Magnetization steps of spins 1/2 on a triangulated polyhedron with 15 vertices

All 15 sites have spin s = 1/2. H = Σ J Sᵢ·Sⱼ over 39 bonds:
J = 1 on the path 1–2–…–15, 1–3, 1–9, 1–10, 2–4, 2–10, 3–7, 3–8, 3–9, 4–7, 4–10, 4–11, 5–7, 5–11, 6–11, 6–12, 7–12, 8–12, 8–14, 8–15, 9–13, 9–14, 10–13, 11–13, 12–15, 13–15
Bound the lowest energy E(S) of each total spin. With M the total Sᶻ, which M are provably the ground state's in H − hM?

Bounds on E(S) are rounded outwards (lower ones down, upper ones up), and the largest ε is rounded up. Gaps, steps and percentages come from the printed numbers.

The polarized state has E(15/2) = 39×0.25 = 9.75. A magnon Σ uᵢS⁻ᵢ lowers this by ε if εuᵢ = Σⱼ J sⱼ(uᵢ − uⱼ). Here Σⱼ J sⱼ is 2 on {1,2,5,6,14,15} and 3 on {3,4,7…13}, which leads to ε(ε − 2)(ε − 5/2)²(ε − 7/2)²(ε − 4)(ε⁴ − (21/2)ε³ + (153/4)ε² − (223/4)ε + 417/16)² = 0. The largest ε is the top root of ε⁴ − (21/2)ε³ + (153/4)ε² − (223/4)ε + 417/16, just under 4.2174 (2-fold). Magnons are bosons whose hard cores and SᶻSᶻ repulsion (J > 0) only raise the energy, so E(15/2 − k) ≥ 9.75 − 4.2174k, and ε is the saturation field.

For S = 11/2, split H − 4.5M into solvable pieces and their symmetry images, whose minima add up to a lower bound. S(A) sums the spins on the sites A. M′ is a piece's own M:
  0.25 S(1,2,3)² − 0.75M′ is least at spin 1/2: 0.25×0.75 − 0.75×(1/2) = −0.1875; likewise S(1,2,10)², S(5,6,7)², S(5,6,11)², S(8,14,15)² and S(13,14,15)²
  0.25 S(1,3,9)² − 0.75M′ is least at spin 1/2: 0.25×0.75 − 0.75×(1/2) = −0.1875 [12 images]
  0.25 S(3,4,7)² − 0.75M′ is least at spin 1/2: 0.25×0.75 − 0.75×(1/2) = −0.1875; likewise S(3,8,9)², S(4,10,11)², S(7,8,12)², S(9,10,13)² and S(11,12,13)²
  0.25 S(3,7,8)² − 0.75M′ is least at spin 1/2: 0.25×0.75 − 0.75×(1/2) = −0.1875; likewise S(10,11,13)²
Bonds in several pieces get their full J: 2×0.5 = 1 on 1–2, 1–3, 1–9, 3–4, 3–7 (and bonds equivalent by symmetry). The pieces' fields total 4×0.75 = 3 on 1, 2, 5, 6, 14, 15; 6×0.75 = 4.5 on 3, 4, 7…13. The field missing on single spins costs at most 6×1.5×(1/2) = 4.5. Subtract the squares' s(s+1) terms, 14.625. The sum is −6×0.1875 − 12×0.1875 − 6×0.1875 − 2×0.1875 − 4.5 − 14.625 = −24, so at M = S, E(S) ≥ −24 + 4.5S.

A moment bound minimizes ⟨H⟩ requiring only ⟨O†O⟩ ≥ 0 for spin polynomials O of a given degree, and that S² acts as S(S+1) in the moments used. From degree 2 it also uses two facts about a sector's lowest state: ⟨[H, Sᵢ·Sⱼ×Sₖ]⟩ = 0, and ⟨[O, [H, O]]⟩ ≥ 0 for O = Σ c Sᵢ·Sⱼ. At S = 11/2 the sizes are 16 (<0.1 s) and 430 (0.5 s) moments. Certified bounds on E(S), with the pieces retuned for each S:
S | multiplets | magnons ≥ | pieces ≥ | degree 1 ≥ | degree 2 ≥ | trial ≤
13/2 | 14 | 5.532 | 5.250 | −2.984 | 5.368 | 5.533
11/2 | 90 | 1.315 | 0.750 | −6.198 | 1.442 | 1.633
9/2 | 350 | −2.903 | −3.750 | −8.856 | −1.718 | −1.451
7/2 | 910 | −7.120 | −6.750 | −10.988 | −4.210 | −3.793
5/2 | 1638 | −11.337 | −9.750 | −12.619 | −6.089 | −5.711
3/2 | 2002 | −15.555 | −9.750 | −13.770 | −7.387 | −6.935
1/2 | 1430 | −19.772 | −9.750 | −14.455 | −8.109 | −7.758

Relative to the spectrum's width, about 9.75 + 7.758 = 17.508, the worst gaps to the trial energies are 69% for magnons (at S = 1/2), 23% for pieces (at S = 5/2), 49% for degree 1 (at S = 13/2) and 2.6% for degree 2 (at S = 3/2).

M = S is lowest wherever its trial energy − hS is below the lower bound − hS′ of every other spin S′. That proves these steps below saturation:
  M = 1/2 between h = 0 and −7.387 + 7.758 = 0.371
  M = 9/2 between h = −1.451 + 4.21 = 2.759 and 1.442 + 1.451 = 2.893
  M = 11/2 between h = 1.633 + 1.718 = 3.351 and 5.532 − 1.633 = 3.899
  M = 13/2 between h = 5.533 − 1.442 = 4.091 and 9.75 − 5.533 = 4.217
The widest of these, at 11/15 of the full M, spans 13% of the saturation field. The table leaves M = 3/2, 5/2 and 7/2 undecided.